The saturation field of a spin-(½, 1) Heisenberg strip with two sites, one pentagon and one hexagon per cell

Each cell n ∈ ℤ has spins aₙ and bₙ of lengths ½ and 1 (ħ = 1), and

H = H₀ − h Sᶻ_total, with H₀ = Σₙ [aₙ·aₙ₊₁ + aₙ·bₙ₊₁ + bₙ·aₙ₊₂].

Bracket h_sat, the least h at which the polarized state is a ground state.

Upper bounds are rounded up.

The polarized state has ⟨H₀⟩ = 1/4 + 2 × 1/2 = 1.25 per cell. A magnon (one spin lowered by a step) of momentum k costs an eigenvalue of h + T, where the Hermitian matrix T has

T_aa = −3 + cos k, T_bb = −1, T_ab = 0.5√2 (e^(ik) + e^(−2ik)).

With u = cos k, det(h + T) = h² + uh − 4h − 4u³ + 2u + 2. This is h(h − 3) at k = 0 and (h − 4)(h − 1) at k = π. Over all k, the largest root in h occurs at k ≈ 0.756π. Below it a magnon lowers the energy, so h_sat ≥ h₁ ≈ 4.23526.

For each spin let ν = s − Sᶻ and β = S⁺/√(2s). Then, summing the quadratic form over sites, H = const + β†(h + T)β + V, with

V = Σₙ [ν(aₙ)ν(aₙ₊₁) + ν(aₙ)ν(bₙ₊₁) + ν(bₙ)ν(aₙ₊₂) + (h − 1) ν(bₙ)(ν(bₙ) − 1)/2].

Every part is nonnegative at h₁, so h_sat = h₁ exactly.

For comparison, H is the sum of the translates of

K = (1/2) (a₁·a₂ + a₂·a₃) + a₁·b₂ + b₁·a₃ − h[(1/3) (aᶻ₁ + aᶻ₂ + aᶻ₃) + (1/2) (bᶻ₁ + bᶻ₂)],

whose polarized state lies below all its states with 1, 2, 3 and 4 magnons beyond h ≈ 4.862, 4.687, 2.911 and 1.995 respectively (no larger number needs more than the highest of these), so h_sat ≤ 4.862. Adding to K the best terms that cancel between translates gives 4.23527.

With coupling g on bₙ·aₙ₊₂, the cluster a₁…a₄ confirms each h₁ as h_sat to 0.00001:

g | h₁ | reached at
−1 | 1 + √3 ≈ 2.7321 | k = π
0.25 | (31 + 3√57)/16 ≈ 3.3531 | k = π
0.5 | 3.5868 | k ≈ 0.824π
1.5 | 4.9387 | k ≈ 0.736π
2 | 5.6603 | k ≈ 0.726π
3 | 7.1262 | k ≈ 0.715π